Boundary terms in a cluster bound for the extended Hubbard model on a chain with four-rings, hexagons and five sites per cell at n = 7/10

Spin-½ electrons move on an infinite one-dimensional lattice with sites A, B, C, D and E in each cell. Each cell's bonds, with the far end's cell offset in brackets, are of four types:
  α: A–D, B–D
  β: A–E, B–E
  γ: C–E
  δ: D–E(1), E–D(1)
Coordination numbers are 2 for A and B, 1 for C, 4 for D, and 5 for E.

  H = Σ_bonds [−t T_ij + V n_i n_j] + Σ_sites U d_i,

with T_ij = Σ_σ (c†_iσ c_jσ + h.c.), n_i = n_i↑ + n_i↓ and d_i = n_i↑ n_i↓. Here t = 1, V = 1 and U = 2. There are n = 7/10 electrons per site, or 7/2 per cell, and e is the ground-state energy per site.

Take the clusters I = A0 C0 D0 E0 and II = A0 B0 D0 E1, with sites numbered 1 to 4 in that order. Sites are named by position, so B1 is site B of cell 1. Which equalities between the means of equivalent operators raise their lower bound on e most, starting from equal weights?

Bounds are rounded outwards (lower ones down, upper ones up). Gaps and percentages come from the printed numbers.

Averaging a ground state over the lattice's symmetries keeps its energy and gives equivalent terms equal means. The equivalent sites are A ~ B. So if a cluster operator h has the same total coefficient, for each type of term, as one cell of H − μ Σ n_i, then 5e − 3.5μ = ⟨h⟩, which is at least the lowest level λ of h over all sectors of particle number and Sᶻ. Each bound has its own best μ, and a cluster's means refer to a mixture of the lowest states of h with the right density. Cluster I has the bonds α 13, β 14, γ 24. Cluster II has the bonds α 13 23, δ 34. Equal weights on all their symmetric copies give
  h on I = −(2/3) T_13 − 2 T_14 − T_24 + (4/3) d_1 + 2 d_2 + (d_3 + d_4) + (2/3) n_1 n_3 + 2 n_1 n_4 + n_2 n_4 − μ[(2/3) n_1 + n_2 + 0.5(n_3 + n_4)],
  h on II = −(2/3)(T_13 + T_23) − 2 T_34 + (4/3)(d_1 + d_2) + (d_3 + d_4) + (2/3)(n_1 n_3 + n_2 n_3) + 2 n_3 n_4 − μ[(2/3)(n_1 + n_2) + 0.5(n_3 + n_4)],
and, adding the two λ, e ≥ −1.1574 at μ ≈ 0.95. The largest sector has 36 states. Some of the means that should agree are (uncertified)
  d_1 in I 0.140, d_1 in II 0.017;
  d_3 in I 0.026, d_3 in II 0.174;
  d_4 in I 0.167, d_4 in II 0.130;
  T_13 in I 0.944, T_13 in II 0.823;
  n_1 n_3 in I 0.394, n_1 n_3 in II 0.335;
  n_1 in I 0.725, n_1 in II 0.566;
  n_4 in I 0.773, n_4 in II 0.738.

Upper bounds come from trial states. Uncorrelated sites, filled at random so as to minimize just the on-site terms, have energy 0.686. A Hartree–Fock state (local spins up to 0.30, a net spin of 0.05 per site) gives e ≤ −0.4741. Matrix-product states of bond dimension 16, 40 and 100 give e ≤ −0.4797, −0.5111 and −0.5199. A gap is the distance from a lower bound to −0.5199, relative to the energy 0.686 + 0.5199 = 1.2059 gained over the uncorrelated sites.

If operators F and G are equivalent in the lattice, a multiple of F − G may be added to h, and the best one forces ⟨F⟩ = ⟨G⟩. Below, operators are averaged over the permutations generated by (1 2) in II. We write S_i for the spin at i, X_ij = Σ_σ (c†_iσ c_jσ + h.c.) n_i,−σ and Y_ij = Σ_σ (c†_iσ c_jσ + h.c.)(n_i,−σ − n_j,−σ)². For the five types of operator whose means disagree most, among simple ones on up to three orbitals, imposing just the most violated relation gives
  X_13 in I − X_13 in II, with mean 0.267: e ≥ −1.1460;
  n_1 in I − n_1 in II, with mean 0.159: e ≥ −1.1537;
  X_31 in II − X_31 in I, with mean 0.154: e ≥ −1.1529;
  d_3 in II − d_3 in I, with mean 0.148: e ≥ −1.1377;
  Y_13 in I − Y_13 in II, with mean 0.132: e ≥ −1.1559.
Each step below makes such trials and keeps the best, reoptimizing all coefficients. An arrow is a translation, and ~ another symmetry.
step | F | G | their sites | ⟨F⟩, ⟨G⟩ before | both after | lower bound | its rise as a share of the starting gap
1 | d_3 in II | d_3 in I | D0 → D0 | 0.174, 0.026 | 0.130 | −1.1377 | 3.1%
2 | X_13 in I | X_13 in II | A0 D0 → A0 D0 | 0.401, 0.143 | 0.210 | −1.1262 | 1.8%
3 | n_3 in I | n_3 in II | D0 → D0 | 1.028, 0.694 | 0.674 | −1.1204 | 0.9%
4 | n_1 n_3 in II | n_1 n_3 in I | A0 D0 → A0 D0 | 0.436, 0.301 | 0.393 | −1.1143 | 1.0%
5 | d_1 in I | d_1 in II | A0 → A0 | 0.108, 0.038 | 0.066 | −1.0983 | 2.5%
6 | T_13 in II | T_13 in I | A0 D0 → A0 D0 | 0.864, 0.768 | 0.845 | −1.0964 | 0.3%
7 | n_1 in II | n_1 in I | A0 → A0 | 0.650, 0.624 | 0.631 | −1.0958 | 0.1%
8 | X_31 in II | X_31 in I | D0 A0 → D0 A0 | 0.340, 0.310 | 0.337 | −1.0953 | 0.1%
9 | S_1·S_3 in II | S_1·S_3 in I | A0 D0 → A0 D0 | −0.075, −0.096 | −0.080 | −1.0943 | 0.2%
10 | d_4 in I | d_4 in II | E0 → E1 | 0.161, 0.136 | 0.151 | −1.0938 | 0.1%
11 | n_4 in II | n_4 in I | E1 → E0 | 0.778, 0.756 | 0.766 | −1.0935 | 0.05%
12 | Y_13 in I | Y_13 in II | A0 D0 → A0 D0 | 0.483, 0.477 | 0.479 | −1.0934 | 0.02%

At step 5 the largest mismatch, 0.173 between T_13 in II and T_13 in I, would have gained 0.0067, against 0.0160 for the one kept. Steps 2, 8, 9 and 12 bring in operators that h did not contain. Rounded to three decimals, the final certificate, at μ = 1.111, adds to h
  0.951(d_3 in II − d_3 in I) + 0.056(X_13 in I − X_13 in II) + 0.519(n_3 in I − n_3 in II) + 0.161(n_1 n_3 in II − n_1 n_3 in I) + 2.165(d_1 in I − d_1 in II) + 0.044(T_13 in II − T_13 in I) + 0.276(n_1 in II − n_1 in I) + 0.373(X_31 in II − X_31 in I) + 0.463(S_1·S_3 in II − S_1·S_3 in I) + 0.438(d_4 in I − d_4 in II) + 0.13(n_4 in II − n_4 in I) + 0.083(Y_13 in I − Y_13 in II).
With 0, 1, 2, … electrons the lowest levels are about 0.00, −3.17, −4.871, −4.871, −4.870, −3.51, −1.09, 6.01, 15.31 on I; 0.00, −2.99, −4.485, −4.485, −4.484, −4.36, −4.21, 2.79, 11.58 on II. The proved minima give e ≥ [−4.8711 − 4.4851 + 1.111 × 3.5]/5 ≥ −1.0936. A separate certificate, not shown, has less rounded coefficients, and its own minima over all particle numbers give −1.0934.

Optimizing the weights of H's terms imposes 8 relations and gives −1.0958. Whole families, with P_ij = c†_i↑ c†_i↓ c_j↓ c_j↑ + h.c., add to that:
family | more relations | lower bound | share of that gap closed
+ X_ij | 2 | −1.0945 | 0.2%
+ n_i d_j | 2 | −1.0951 | 0.1%
+ S_i·S_j | 1 | −1.0953 | 0.1%
+ the families on up to two orbitals together | 8 | −1.0934 | 0.4%
The single families' largest mismatches at the optimized weights are X_31 in II 0.341 against X_31 in I 0.297; n_1 d_3 in I 0.053 against n_1 d_3 in II 0.045; S_1·S_3 in II −0.077 against S_1·S_3 in I −0.092.
The families d_i d_j, Y_ij and P_ij, with three relations in all, gain next to nothing alone and have no row. The last row took 0.1 s from a warm start, and the twelve chosen relations reach 100% of its gain over their starting point.

The gap 0.5735 of the best bound splits among the terms of H by the difference of their uncertified means:
term | coefficient per site | mean in the bound | in the best trial state | part of the gap
d_i on A and B | 0.8 | 0.0694 | 0.0412 | −0.0226
d_i on C | 0.4 | 0.0597 | 0.1649 | 0.0421
d_i on D | 0.4 | 0.1489 | 0.1061 | −0.0171
d_i on E | 0.4 | 0.1517 | 0.0554 | −0.0385
T_ij on α bonds | −0.4 | 0.8356 | 1.0363 | −0.0803
n_i n_j on α bonds | 0.4 | 0.3595 | 0.2622 | −0.0389
T_ij on β bonds | −0.4 | 1.2907 | 0.6398 | 0.2604
n_i n_j on β bonds | 0.4 | 0.2398 | 0.2308 | −0.0036
T_ij on γ bonds | −0.2 | 1.2545 | 1.0079 | 0.0493
n_i n_j on γ bonds | 0.2 | 0.3394 | 0.3963 | 0.0114
T_ij on δ bonds | −0.4 | 1.5077 | 0.4743 | 0.4134
n_i n_j on δ bonds | 0.4 | 0.2599 | 0.2545 | −0.0022
These approximate parts add up to 0.5734.

Result: −1.0934 ≤ e ≤ −0.5199, a gap of 48%. The lower bound comes from the separate certificate for step 12. The best mean-field energy found, −0.4741, is too high by 0.0458 to 0.6193.